Casimir inequalities for a spin-(½, ½, 1, 2, ½) Heisenberg strip with five sites, two squares and one pendant spin per cell

Each cell n ∈ ℤ has spins aₙ, bₙ, cₙ, dₙ and fₙ of lengths ½, ½, 1, 2 and ½ (ħ = 1), and

H = Σₙ [4 (aₙ·bₙ + bₙ·dₙ + dₙ·bₙ₊₁ + dₙ·fₙ) + 3 (aₙ·cₙ + cₙ·aₙ₊₁ + cₙ·dₙ)].

Bound the ground-state energy per cell, e, in exact rationals by adding angular momenta.

Bounds and percentage ranges are rounded outwards (lower ends down, upper ends up), but a fraction's decimal after ≈ is rounded to the nearest. The gap and percentages come from the printed bounds.

Averaged over n, let x = ⟨aₙ·bₙ⟩, y = ⟨aₙ·cₙ + cₙ·aₙ₊₁⟩/2, z = ⟨bₙ·dₙ + dₙ·bₙ₊₁⟩/2, u = ⟨cₙ·dₙ⟩ and v = ⟨dₙ·fₙ⟩, so that e = 4x + 6y + 8z + 3u + 4v. A block here is two groups of spins, with one coupling inside each and one between them. The pairs in a group of total length A add up to [A(A + 1) − Σs(s + 1)]/2, and groups of lengths A ≥ B have a scalar product in [−B(A + 1), AB]. A block's lowest level, averaged over its images under the lattice's symmetries, is a linear inequality on the means, and a linear program combines these.

Single bonds give x ≥ −3/4, y ≥ −1, z ≥ −3/2, u ≥ −3 and v ≥ −3/2, so e ≥ −3 − 6 − 12 − 9 − 6 = −36.

Blocks of three spins:
- b₁·(a₁ + d₁) ≥ −½×(5/2 + 1), so x + z ≥ −7/4 (the last optimum had −9/4).
- a₂·(c₁ + c₂) ≥ −½×(2 + 1), so y ≥ −3/4 (was −1).
- c₁·(a₁ + d₁) ≥ −1×(5/2 + 1), so y + u ≥ −7/2 (was −4).
- b₂·(d₁ + d₂) ≥ −½×(4 + 1), so z ≥ −5/4 (was −3/2).
Then e = 4(x + z) + 3y + 3(y + u) + 4z + 4v ≥ −7 − 9/4 − 21/2 − 5 − 6 = −123/4 = −30.75. An optimal point is x = −1/2, y = −3/4, z = −5/4, u = −11/4, v = −3/2.

Blocks of four spins:
- b₂·(d₁ + a₂ + d₂) ≥ −½×(9/2 + 1), so x + 2z ≥ −11/4 (was −3).
- c₁·(a₁ + d₁ + a₂) ≥ −1×(3 + 1), so 2y + u ≥ −4 (was −17/4).
Then e = 4(x + 2z) + 3(2y + u) + 4v ≥ −11 − 12 − 6 = −29. An optimal point is x = −3/4, y = −1/2, z = −1, u = −3, v = −3/2. Such blocks of five or six gain nothing in x, y, z, u and v alone.

All two-group blocks of up to six among seven consecutive spins (ordered a₁, b₁, c₁, d₁, f₁, a₂, …), with 21 unknowns, stay at −29.

From above, take products of blocks in which two groups at full length are coupled to their least total spin. The projection theorem gives the moments, and a bond between blocks has their product. Periods of 1 and 2 cells were searched.
- Single spins, repeated every cell: point a₁, d₁ up and b₁, c₁, f₁ down. Then x = −1/4, y = −1/2, z = −1, u = −2 and v = −1, so e ≤ −22.
- Pairs, repeated every cell: couple d₁ with f₁ to total spin 3/2, pointing up, so that ⟨d₁·f₁⟩ = −3/2, ⟨dᶻ₁⟩ = 9/5 and ⟨fᶻ₁⟩ = −3/10; point a₁ up and b₁, c₁ down. Then x = −1/4, y = −1/2, z = −9/10, u = −9/5 and v = −3/2, so e ≤ −113/5 = −22.6.
- Up to five spins, repeated every cell: couple d₁ + a₂ (spin 5/2) with c₁ + f₁ + b₂ (spin 2) to total spin ½, pointing up, so that, for example, ⟨c₁·d₁⟩ = −14/5, ⟨d₁·f₁⟩ = −7/5, ⟨c₁·a₂⟩ = −7/10, ⟨f₁·a₂⟩ = −7/20, ⟨dᶻ₁⟩ = 14/15, ⟨aᶻ₂⟩ = 7/30, ⟨cᶻ₁⟩ = −1/3 and ⟨fᶻ₁⟩ = −1/6. Then x = −7/20, y = (−7/90 − 7/10)/2 = −7/18, z = (−7/45 − 7/5)/2 = −7/9, u = −14/5 and v = −7/5, so e ≤ −1078/45 ≈ −23.9556.

Numerically, weighted clusters of 9 spins certify e ≥ −28.205 (0.1 s for the best cluster tried), and a matrix-product state of bond dimension 32 certifies e ≤ −27.639 (0.8 s). The gap between the rational bounds −29 and −1078/45 is 5.044, about 18% of |e| ≈ 27.639. By the numerical bounds, the rational lower bound's own error is 15 to 27% of that gap.

The matrix-product state has x = −0.3069, y = −0.6127, z = −1.1366, u = −2.6103 and v = −1.4527 (uncertified). Its excess over −29, which includes its own error, is the sum of each inequality's slack times its multiplier:

inequality | slack | multiplier | product
x + 2z ≥ −11/4 | 0.1699 | 4 | 0.6796
2y + u ≥ −4 | 0.1643 | 3 | 0.4929
v ≥ −3/2 | 0.0473 | 4 | 0.1892

These products, from the rounded means, add up to 1.3617.